Using the spin of an open shell in a 2-RDM bound: 5 electrons in 6 orbitals of H₃C···CH₃···CH=CH₂ with C1 2.21 Å from C5 and 1.75 Å from C9

The reacting complex H₃C···CH₃···CH=CH₂, with C1 2.21 Å from C5 and 1.75 Å from C9, in a straight line. Bond lengths in Å: C9–C10 1.32. We keep 5 electrons in 6 localized ROHF/6-31G orbitals of the doublet, and freeze the other 28. Filled in the mean field: 1 = σ(C1–C9), 2 = π(C9–C10). Half filled: 3 = sp(C5). Empty: 4 = π*(C9–C10), 5 = σ*(C1–C9), 6 = outer π(C9–C10). Outer orbitals lie beyond the valence shells.

H = Σ h_pq E_pq + ½ Σ (pq|rs)(E_pq E_rs − δ_qr E_ps), where E_pq = a_p†a_q + b_p†b_q, and a and b annihilate up and down electrons. Our bounds are for this finite model, defined by these rounded integrals, with h_pq = h_qp, (pq|rs) = (qp|rs) = (rs|pq) and all others zero. Repulsion integrals under 6 were replaced by their mean field. All energies are in millihartree.
h11 = −2029, h22 = −1621, h33 = −1093, h44 = −1385, h55 = −1366, h66 = −777, h13 = −88, h15 = 112, h24 = −198, h26 = 181, h35 = 162, h46 = 108
(11|11) = 582, (11|22) = 340, (11|33) = 227, (11|44) = 373, (11|55) = 554, (11|66) = 352, (22|22) = 450, (22|33) = 143, (22|44) = 464, (22|55) = 330, (22|66) = 398, (33|33) = 557, (33|44) = 149, (33|55) = 250, (33|66) = 150, (44|44) = 503, (44|55) = 365, (44|66) = 423, (55|55) = 577, (55|66) = 346, (66|66) = 399
(12|12) = 15, (13|13) = 25, (14|14) = 21, (15|15) = 148, (16|16) = 8, (24|24) = 139, (25|25) = 10, (26|26) = 59, (35|35) = 26, (45|45) = 17, (46|46) = 76, (56|56) = 9
(11|13) = 59, (11|15) = −10, (11|24) = 98, (11|26) = −53, (11|35) = −52, (11|46) = −64, (22|13) = 44, (22|15) = −77, (22|26) = −75, (22|35) = −43, (22|46) = −19, (33|13) = −59, (33|15) = 29, (33|24) = 19, (33|35) = 67, (33|46) = −7, (44|13) = 51, (44|15) = −93, (44|24) = 11, (44|26) = −101, (44|35) = −50, (44|46) = −34, (55|13) = 47, (55|15) = 20, (55|24) = 93, (55|26) = −59, (55|35) = −44, (55|46) = −67, (66|13) = 45, (66|15) = −79, (66|24) = 49, (66|26) = −64, (66|35) = −45, (66|46) = −47
(12|14) = 17, (12|25) = −11, (12|45) = −14, (12|56) = 8, (13|15) = −29, (13|24) = 18, (13|26) = −14, (13|35) = −23, (13|46) = −16, (14|16) = −6, (14|25) = −13, (14|34) = 6, (14|45) = −18, (14|56) = 11, (15|24) = −38, (15|26) = 37, (15|35) = 27, (15|46) = 42, (16|45) = 7, (16|56) = −7, (24|35) = −17, (24|46) = −82, (25|45) = 12, (25|56) = −8, (26|35) = 14, (26|46) = 24, (35|46) = 16, (45|56) = −11

How cheaply can we narrow the window on the energy E of the lowest doublet, and how much comes from its spin alone? The variational 2-RDM (two-electron reduced density matrix) lower bound, or bootstrap, is a semidefinite program. Its unknowns are the one- and two-body moments (expectation values), and it minimizes ⟨H⟩ under conditions that the true state meets. The moments that it finds, the minimizer, need not be those of any state. They can be taken real, and averaged over spin rotations and the changes of orbitals' signs that leave H unchanged. For an open shell, averaging over rotations makes the program smaller but the bound weaker. We start with the sum rules ⟨N⟩ = 5, ⟨E_pq N⟩ = 5⟨E_pq⟩ and ⟨S²⟩ = ¾, and with ⟨O†O⟩ ≥ 0 for every O that removes two electrons (the P condition), adds two (Q) or moves one (G). Our plan from the start is to take the state with Sz = S in place of the average over rotations. In the first step we compare that with some cheap conditions, and then we set a target for the gap. At each later step we try further conditions, going on to larger ones, up to a limit, if none gains much. We shortlist them by their results, and from that list keep the cheapest that meets the target, or else the cheapest that gains at least nine tenths as much as the best.

For orbital 1, say, α1 = a1†a1, β1 = b1†b1, α1′ = 1 − α1, n1 = E11, m1 = 2 − n1, S1 is its spin, and s1 and d1 project on single and double occupation. A configuration lists the number of electrons in each orbital. The upper bound comes from a trial state, here the lowest doublet eigenvector, at −5372.814. Its main configurations, with their weights rounded down, are 221000 93.7%, 201200 3.8%, 021020 1.1%, 121010 0.29%, 111110 0.27%, 111011 0.13%. Numbers are computed in floating point unless they are called proved. Proved bounds are rounded outwards. Unproved energies and gains can be off by 1 in their last digit, as we round them so that they add up. Working uses the printed numbers, an expectation value given without working uses the unrounded moments, and a 0 may be a small number rounded.

Step 1. P, Q and G give −5378.237, which leaves a gap of 5.423. We show a few of the moments, rounded, in units of 10⁻⁴. We mostly pick ones that differ a lot from the trial state's, or that a test below depends on.
moment | meaning | trial state | minimizer
d5 | σ*(C1–C9) doubly occupied | 125 | 180
S1·S3 | spin correlation of σ(C1–C9) and sp(C5) | −9 | −111
S2·S3 | spin correlation of π(C9–C10) and sp(C5) | −1 | 142
S3·S4 | spin correlation of sp(C5) and π*(C9–C10) | 1 | 141
S3·S5 | spin correlation of sp(C5) and σ*(C1–C9) | −21 | −164
E51 | an electron from σ(C1–C9) to σ*(C1–C9) | 157 | 150
E51² | a pair from σ(C1–C9) to σ*(C1–C9) | −2156 | −2334
Against the trial state, the minimizer changes the terms of H that move no electrons by +8.53. Among the others, it saves most on moving a pair from σ(C1–C9) to σ*(C1–C9) (−2.64), then an electron from σ(C1–C9) to σ*(C1–C9) (−2.51), then an electron from sp(C5) to σ*(C1–C9) (−1.94).

In this step we search separately for inequalities that involve the total spin, and reserve up to two numbered tests for them, even if other kinds of test promise more. To find the other numbered tests, we scan thousands of simple inequalities and equations at the minimizer, and pick a few that it breaks, favouring short ones with a large estimated gain. For contrast, we sometimes add one that it meets.

(1) While σ*(C1–C9) holds one electron, the other orbitals have spin 0 or 1, to make ½ in all. Then S5·S = ½(S² + S5² − (S − S5)²) is ¾ or −¼. So S5·S ≥ −¼ s5.
⟨S5·S⟩ = ⟨¾ s5 + S1·S5 + S2·S5 + S3·S5 + S4·S5 + S5·S6⟩ = ¾(21) + (−2) + 4 + (−164) + (−8) + (−1) ≈ −155
⟨¼ s5 + S5·S⟩ = ¼(21) + (−155) ≈ −150, which is impossible. The trial state gives 39. Mixing in 150/189 ≈ 79% of the trial state would repair it, so alone it can close at most that much of the gap.

(2) Let T = S2 + S4, the spin of π(C9–C10) and π*(C9–C10), and R = S − T. They must couple to spin ½, so T·S = ½(S² + T² − R²) is 0 if T² = 0, and otherwise has these ranges: T² = ¾, −¼ to ¾; T² = 2, −½ to 1. So T² − T·S ≥ 0.
⟨T·R⟩ = ⟨S1·S2 + S2·S3 + S2·S5 + S2·S6 + S1·S4 + S3·S4 + S4·S5 + S4·S6⟩ = −16 + 142 + 4 + (−21) + 10 + 141 + (−8) + (−2) = 250
With T·S = T² + T·R, ⟨T² − T·S⟩ = ⟨−T·R⟩ = −250, which is impossible. The trial state gives 51. So alone it can close at most 250/301 ≈ 83% of the gap.

(3) W = S3·S5 − S2·S5 vanishes unless σ*(C1–C9) has an unpaired electron. If only orbital 3 has one too, W ≥ −¾, and if only 2 has, W ≥ −¼. If both have, W is 0 in the quartet and ±½√3 in the doublets. So, rounding down, W ≥ −⅞ s5.
⟨⅞ s5 + S3·S5 − S2·S5⟩ = ⅞(21) + (−164) − 4 ≈ −150, which is impossible. The trial state gives 50. So alone it can close at most 150/200 ≈ 75% of the gap.

Erdahl's T1 condition is ⟨O†O + OO†⟩ ≥ 0 for any sum O of products of three annihilators. The three-body terms cancel. T2 is like T1, but for products of a creator followed by two annihilators. Braces limit O to some orbitals. Three sets in braces give the orbitals for each of O's three factors. Doublet or quartet limits O to that spin. We can ask that a few orbitals have a positive reduced density matrix, with only the electron numbers and spins that the other orbitals can complete. Its higher moments are new unknowns, shared with any other condition on those orbitals.
A condition's cost is its number of Lagrange multipliers: one for an equation or inequality, and r(r + 1)/2 for each spin block with r rows, which makes 2034 for P, Q and G. Its least eigenvalue is that of its matrix at the current minimizer, in the moments' units, with a row for each distinct product of operators. Its gain is the rise in the bound when we add it and solve again. A density matrix has a row for each allowed state. Higher moments are chosen to make the least eigenvalue as large as possible, even where kept conditions share them.
Instead of averaging over rotations, we can take the member |ψ⟩ of the multiplet with Sz = S. Its up and down moments are then separate unknowns, the sum rules say that N↑ − 3, N↓ − 2 and S₊ = Σ a_p†b_p annihilate it, and each block has one change in Sz instead of one spin.
To search for good orbitals for a type of condition, we estimate the gains of many choices, solve with up to three of the most promising, and list the best. Other candidates may just take the orbitals of a numbered test. In all we solve with 15 conditions, and list 10.
condition | cost | least eigenvalue | gain
(2) alone | 1 | – | 0.522
(1) alone | 1 | – | 0.224
(3) alone | 1 | – | 0.244
(1) for every choice of orbitals | 6 | – | 0.430
(2) for every choice of orbitals | 15 | – | 0.590
density matrix of {2,3,5} | 104 | −15 | 0.314
density matrix of {1,3,5} | 104 | −7.3 | 1.978
quartet T2 on {1,3,4,5} | 300 | −117 | 1.543
T1 on {1,5}{1,2,3,4}{1,4,5,6} | 885 | −94 | 2.626
P, Q and G for Sz = S | 5772 | – | 2.748
Taking Sz = S gains most in this table, but we put a low cap on the others' cost. Adding all of T1 instead would gain 3.859 at a cost of 2695. As planned, we take Sz = S from now on, and the gap falls to 2.675. We set a target of 0.3.

Step 2. The unit is now 10⁻⁵.
moment | meaning | trial state | minimizer
m1n4 | holes in σ(C1–C9) times electrons in π*(C9–C10) | 688 | 1682
m1n5 | holes in σ(C1–C9) times electrons in σ*(C1–C9) | 5773 | 6547
α2 − β2 | spin density of π(C9–C10) | −4 | 207
α3 − β3 | spin density of sp(C5) | 99315 | 98971
E51² | a pair from σ(C1–C9) to σ*(C1–C9) | −21555 | −22809

The negative eigenvalues of the whole T1 matrix, over spin orbitals, add up to −5566 in those units, with most weight on products of the orbitals 145 (13%), 124 (11%), 125 (9%) and 245 (9%). Those of T2 add up to −29139, led by 2†15 (5%), 4†24 (5%), 5†24 (4%) and 1†24 (4%).

(4) An orbital that is empty or doubly occupied acts as a spin ½ (Anderson's pseudospin), which adding a pair flips. W = ¼[(n3 − 1)(n4 − 1) + (E34² + E43²)] is a product of the pseudospins of sp(C5) and π*(C9–C10). It is ¼ or −¾ if neither is singly occupied, and otherwise 0. So W ≤ ¼(1 − s3).
⟨¼(1 − s3) − W⟩ = ⟨¼ α4 + ¼ β4 + ½ α3β3 − ¼ α3α4 − ¼ β3α4 − ¼ α3β4 − ¼ β3β4 − a4†b4†b3a3⟩ = ¼(4372) + ¼(4263) + ½(181) − ¼(4170) − ¼(243) − ¼(4146) − ¼(98) − 46 = 39, so it holds. The trial state gives 74.

(5) In a doublet, the spins of σ(C1–C9) and σ*(C1–C9) are correlated equally along every axis, since 3 S1z S5z − S1·S5 has spin 2, which can't couple ½ to ½.
⟨3 S1z S5z − S1·S5⟩ = ⟨−½ α1′α5 + ½ β1′α5 + ½ α1′β5 + a1†b5†b1a5 − ½ β1′β5⟩ = −½(1648) + ½(1778) + ½(1431) + 20 − ½(1689) = −44, which is impossible.

(6) X = α3 + α5 − α1′ takes integer values, so X(X − 1) ≥ 0.
⟨½X(X − 1)⟩ = ⟨α1′ − α1′α3 − α1′α5 + α3α5⟩ = 1683 − 1598 − 1648 + 1487 = −76, which is impossible. The trial state gives 50.

T2′ extends T2 by letting each of its two squares add its own single annihilators, on any of the same orbitals, to O. Spin-resolved P, Q and G count only the part of O|ψ⟩ whose spin equals its Sz = M ≥ 0. With O′ = [S₊, O] and O″ = [S₊, O′], its squared norm is ⟨O†O⟩ − ⟨O′†O′⟩/(2M + 2) + ⟨O″†O″⟩/(2(2M + 2)(2M + 3)). The quadrupole sum rules say that all two-body operators of spin 2 have zero expectation in a doublet.
We solve with 14 conditions, and list 9.
condition | cost | least eigenvalue | gain
T1 on {1,3,5} | 92 | −76 | 0.180
quadrupole sum rules | 120 | – | 0.161
T2′ on {1,4}†{1}{1,4} | 162 | −124 | 0.024
density matrix of {1,3,5} | 218 | – | 0.293
T2 on {2,4}†{1,3,5}{1,3,5} | 642 | −376 | 0.817
spin-resolved Q | 786 | −35 | 0.015
spin-resolved P | 786 | −45 | 0.048
T1 on {1,5}{4,5}{1,2,3,5} | 812 | −308 | 0.652
spin-resolved G | 3294 | −146 | 0.267
We keep T2 on {2,4}†{1,3,5}{1,3,5}, and the gap falls to 1.858.

Step 3. The unit is now 10⁻⁴.
moment | meaning | trial state | minimizer
m1n4 | holes in σ(C1–C9) times electrons in π*(C9–C10) | 69 | 149
m1n5 | holes in σ(C1–C9) times electrons in σ*(C1–C9) | 577 | 618
α2 − β2 | spin density of π(C9–C10) | 0 | 10
α3 − β3 | spin density of sp(C5) | 9931 | 9899
E41² | a pair from σ(C1–C9) to π*(C9–C10) | −241 | −653

The negative eigenvalues of T1 add up to −353, led by 224 (10%), 124 (10%), 135 (9%) and 115 (7%). Those of T2 add up to −1847, led by 5†24 (6%), 2†15 (6%), 1†24 (5%) and 4†15 (5%).

(7) X = α3 + α5 − α1′ − β6 takes integer values, so X(X − 1) ≥ 0.
⟨½X(X − 1)⟩ = ⟨α1′ + β6 − α1′α3 − α1′α5 + α1′β6 + α3α5 − α3β6 − α5β6⟩ = 164 + 22 − 158 − 155 + 6 + 143 − 20 − 7 = −5, which is impossible. The trial state gives 5.2. So alone it can close at most 5/10.2 ≈ 49% of the gap.

(8) This tests the amplitude for moving a pair from σ(C1–C9) to π(C9–C10) with the T1 operators u = a1b1a5, v = b1a3a5 and w = a2b2a5, writing (u,v) for ⟨u†v + vu†⟩.
(u,u) = ⟨α1β1α5 + α1′β1′α5′⟩ = ⟨α5 + α1′β1′ − α1′α5 − β1′α5⟩ = 187 + 142 − 155 − 169 = 5
(v,v) = ⟨β1α3α5 + β1′α3′α5′⟩ = ⟨β1′ − β1′α3 − β1′α5 + α3α5⟩ = 215 − 175 − 169 + 143 = 14
(w,w) = ⟨α2β2α5 + α2′β2′α5′⟩ = ⟨α5 + α2′β2′ − α2′α5 − β2′α5⟩ = 187 + 406 − 25 − 41 = 527
(u,v) = ⟨a3†a1β1′ − a3†a1α5⟩ = −44 − (−52) = 8
(u,w) = ⟨a2†b2†b1a1⟩ = 78
(v,w) = ⟨−a3†b1†b2a2⟩ = −44
For O = 5u − 3v − w, (O,O) = 25(5) + 9(14) + 527 − 30(8) − 10(78) + 6(−44) = −506, which is impossible. The trial state gives 268. So alone it can close at most 506/774 ≈ 65% of the gap.

We solve with 20 conditions, and list 12. From a long list like this one we also drop some at random, but never the best of all.
condition | cost | least eigenvalue | gain
(8) alone | 1 | – | 0.113
(7) alone | 1 | – | 0.015
(8) with any coefficients | 6 | −14 | 0.121
quadrupole sum rules | 120 | – | 0.205
density matrix of {1,4,5} | 218 | – | 0.137
T1 on {1,3,4,5} | 620 | −15 | 0.336
T2 on {1,3,4,5}†{4}{1,2} | 672 | −6.0 | 0.024
spin-resolved Q | 786 | −2.4 | 0.007
spin-resolved P | 786 | −2.7 | 0.021
T1 on {1,5}{4,5}{1,2,3,5} | 812 | −9.5 | 0.145
T1 on {4,5}{1,2,5}{1,2,3,4} | 1572 | −19 | 0.521
spin-resolved G | 3294 | −8.7 | 0.123
The last addition has raised the gain of the quadrupole sum rules from 0.161 to 0.205. We keep T1 on {4,5}{1,2,5}{1,2,3,4}, and the gap falls to 1.337.

Step 4. The unit is now 10⁻⁵.
moment | meaning | trial state | minimizer
m1m2 | holes in σ(C1–C9) times holes in π(C9–C10) | 790 | 1134
m1n4 | holes in σ(C1–C9) times electrons in π*(C9–C10) | 688 | 992
α1 − β1 | spin density of σ(C1–C9) | 420 | 502
α3 − β3 | spin density of sp(C5) | 99315 | 99121
E62² | a pair from π(C9–C10) to outer π(C9–C10) | −4666 | −5758
Against the trial state, the minimizer changes the terms of H that move no electrons by +1.96. Among the others, it saves most on moving a pair from π(C9–C10) to outer π(C9–C10) (−0.64), then two electrons from σ(C1–C9) and π(C9–C10) to π*(C9–C10) and σ*(C1–C9) (−0.43), then an electron from σ(C1–C9) to σ*(C1–C9) (−0.42).

The negative eigenvalues of T1 add up to −1725, led by 124 (12%), 224 (7%), 245 (6%) and 145 (5%). Those of T2 add up to −10546, led by 5†24 (4%), 1†24 (4%), 4†24 (4%) and 4†14 (3%).

(9) In a doublet, the spins of σ(C1–C9) and π*(C9–C10) are correlated equally along every axis, since 3 S1z S4z − S1·S4 has spin 2, which can't couple ½ to ½.
⟨3 S1z S4z − S1·S4⟩ = ⟨−½ α1′α4 + ½ β1′α4 + ½ α1′β4 + a1†b4†b1a4 − ½ β1′β4⟩ = −½(194) + ½(336) + ½(185) + (−77) − ½(277) = −52, which is impossible.

(10) The spin of σ(C1–C9) can couple to π*(C9–C10) only while that holds one electron, and S1·S4 is −¾ in a singlet and ¼ in a triplet. So S1·S4 ≤ ¼ s4.
⟨¼ s4 − S1·S4⟩ = ¼(416) − 90 = 14, so it holds. The trial state gives 51.

We solve with 18 conditions, and list 12.
condition | cost | least eigenvalue | gain
(10) alone | 1 | – | 0.000
T1 on {1,3,5} | 92 | −34 | 0.037
quadrupole sum rules | 120 | – | 0.099
density matrix of {1,3,5} | 218 | – | 0.076
T1 on {1,3}{1,4,5}{3,4,5} | 526 | −34 | 0.046
T1 on {1,3,4,5} | 620 | −34 | 0.050
spin-resolved P | 786 | −35 | 0.015
spin-resolved Q | 786 | −5.8 | 0.004
T1 on {1,2,4,5,6} | 2660 | −92 | 0.220
spin-resolved G | 3294 | −35 | 0.049
T2 on {1,4,5,6}†{4,6}{1,2,4} | 4580 | −62 | 0.063
T1 on {1,2,4,5}{1,2,4,5}{2,3,4,5,6} | 4964 | −115 | 0.400
The last addition has cut the gain of T1 on {1,3,4,5} from 0.336 to 0.050. We keep T1 on {1,2,4,5}{1,2,4,5}{2,3,4,5,6}, and the gap falls to 0.937.

Step 5.
moment | meaning | trial state | minimizer
m2n4 | holes in π(C9–C10) times electrons in π*(C9–C10) | 16148 | 16413
α3 − β3 | spin density of sp(C5) | 99315 | 99177
α4 − β4 | spin density of π*(C9–C10) | 34 | 84
S3·S4 | spin correlation of sp(C5) and π*(C9–C10) | 11 | −28
E62² | a pair from π(C9–C10) to outer π(C9–C10) | −4666 | −5463

The negative eigenvalues of T1 add up to −568, led by 244 (11%), 124 (9%), 224 (8%) and 335 (5%). Those of T2 add up to −5292, led by 5†15 (4%), 5†16 (4%), 6†16 (4%) and 6†56 (3%).

(11) This tests the amplitude for moving an electron from π*(C9–C10) to outer π(C9–C10) with the T1 operators u = a2a4b4, v = a2b4a6, w = a2a6b6 and x = b2a4a6.
(u,u) = ⟨α2α4β4 + α2′α4′β4′⟩ = ⟨α2′ − α2′α4 − α2′β4 + α4β4⟩ = 176
(v,v) = ⟨α2β4α6 + α2′β4′α6′⟩ = ⟨α2′ − α2′β4 − α2′α6 + β4α6⟩ = 124
(w,w) = ⟨α2α6β6 + α2′α6′β6′⟩ = ⟨α2′ − α2′α6 − α2′β6 + α6β6⟩ = 4162
(x,x) = ⟨β2α4α6 + β2′α4′α6′⟩ = ⟨β2′ − β2′α4 − β2′α6 + α4α6⟩ = 233
(u,v) = ⟨a6†a4α2′ − a6†a4β4⟩ = −94
(u,w) = ⟨a6†b6†b4a4⟩ = 569
(u,x) = ⟨−a6†b2†b4a2⟩ = 96
(v,w) = ⟨b6†b4α2′ − b6†b4α6⟩ = 212
(v,x) = ⟨−a2†b4†b2a4⟩ = −66
(w,x) = ⟨a2†b6†b2a4⟩ = −106
For O = 5u + 4v − w − x, (O,O) = 25(176) + 16(124) + 4162 + 233 + 40(−94) − 10(569) − 10(96) − 8(212) − 8(−66) + 2(−106) = −1011, which is impossible. The trial state gives 1753.

We solve with 13 conditions, and list 11.
condition | cost | least eigenvalue | gain
T1 on {2,4,6} | 92 | −38 | 0.037
quadrupole sum rules | 120 | – | 0.050
density matrix of {2,4,6} | 218 | – | 0.087
spin-resolved P | 786 | −9.2 | 0.009
spin-resolved Q | 786 | −4.4 | 0.003
T2 on {2,4,6}†{2,4}{2,4,6} | 1212 | −17 | 0.034
T1 on {1,2,4,5,6} | 2660 | −53 | 0.086
spin-resolved G | 3294 | −26 | 0.027
T1 on {2,3}{1,2,4,5,6}{1,3,4,5,6} | 4694 | −56 | 0.122
all of T1 | 8610 | −60 | 0.354
T2 on {1,5,6}†{1,2,4,5,6}{1,2,4,5,6} | 12060 | −20 | 0.032
We keep all of T1, and the gap falls to 0.583.

Step 6.
moment | meaning | trial state | minimizer
m1 | holes in σ(C1–C9) | 3467 | 3583
n4 | electrons in π*(C9–C10) | 8296 | 8449
α3 − β3 | spin density of sp(C5) | 99315 | 99187
α4 − β4 | spin density of π*(C9–C10) | 34 | 103
E51E62 | electrons from σ(C1–C9) to σ*(C1–C9) and from π(C9–C10) to outer π(C9–C10) | −7218 | −7721

The whole T1 matrix has hardly any negative part. The negative eigenvalues of T2 add up to −2231, led by 5†15 (8%), 5†16 (5%), 1†15 (5%) and 6†16 (5%).

(12) In a doublet, the spins of π*(C9–C10) and σ*(C1–C9) are correlated equally along every axis, since S4·S5 − 3 S4z S5z has spin 2, which can't couple ½ to ½.
⟨S4·S5 − 3 S4z S5z⟩ = ⟨−½ α4α5 + ½ β4α5 + ½ α4β5 − a4†b5†b4a5 − ½ β4β5⟩ = −½(130) + ½(209) + ½(225) − 139 − ½(65) = −19.5, which is impossible.

A triangle inequality says that the probabilities of an occupation pattern on three spin orbitals and of its opposite have a nonnegative sum.
We solve with 16 conditions, and list 12.
condition | cost | least eigenvalue | gain
quadrupole sum rules | 120 | – | 0.054
density matrix of {2,4,6} | 218 | – | 0.018
spin-resolved P | 786 | −3.2 | 0.002
spin-resolved Q | 786 | −4.9 | 0.003
all triangle inequalities | 880 | 7.8 | 0.000
spin-resolved G | 3294 | −13 | 0.025
T2 on {2,4,6}†{5,6}{1,2,4} | 3312 | −5.6 | 0.006
T1 on {2,3}{1,2,4,5,6}{1,3,4,5,6} | 4694 | 0.12 | 0.000
T2 on {1,2,4,5,6}†{1,2,4,5}{1,2,4,5,6} | 31620 | −23 | 0.066
T2′ on {1,2,3,4,5} | 36960 | −72 | 0.109
T2 on {1,2,4,5,6}†{1,2,3,4,5,6}{1,2,3,4,5,6} | 70980 | −53 | 0.321
T2′ on {1,2,4,5,6}†{1,2,3,4,5}{1,2,4,5,6} | 72006 | −75 | 0.412
We keep T2 on {1,2,4,5,6}†{1,2,3,4,5,6}{1,2,3,4,5,6}, and the gap falls to 0.262.

That meets the target. All three spin-resolved conditions and the quadrupole sum rules, in place of our additions, would leave 2.245. Leaving out each addition in turn would lose 0.000, 0.000, 0.000, 0.020 and 0.321. So all of T1, the costliest that the target can spare, could now be dropped, which would save 8610 and leave a gap of 0.282. For comparison, P, Q and G for Sz = S would leave 0.586 with all of T1 at a cost of 8610, or 0.040 with all of T2′ at a cost of 109632.

For the conditions that we kept, the Lagrange multipliers write H as a constant plus terms with nonnegative expectation values (a sum-of-squares certificate, too long to print). Rounding them and the trial state, checking in exact arithmetic and rounding the result outwards proves −5373.077 ≤ E ≤ −5372.813.
Evaluating the certificate in the trial state shows where the remaining gap is, rounded so as to add up: 0.017 in P, 0.002 in Q, 0.114 in G, 0.019 in all of T1 and 0.110 in T2 on {1,2,4,5,6}†{1,2,3,4,5,6}{1,2,3,4,5,6}. The other conditions have under 0.001 each.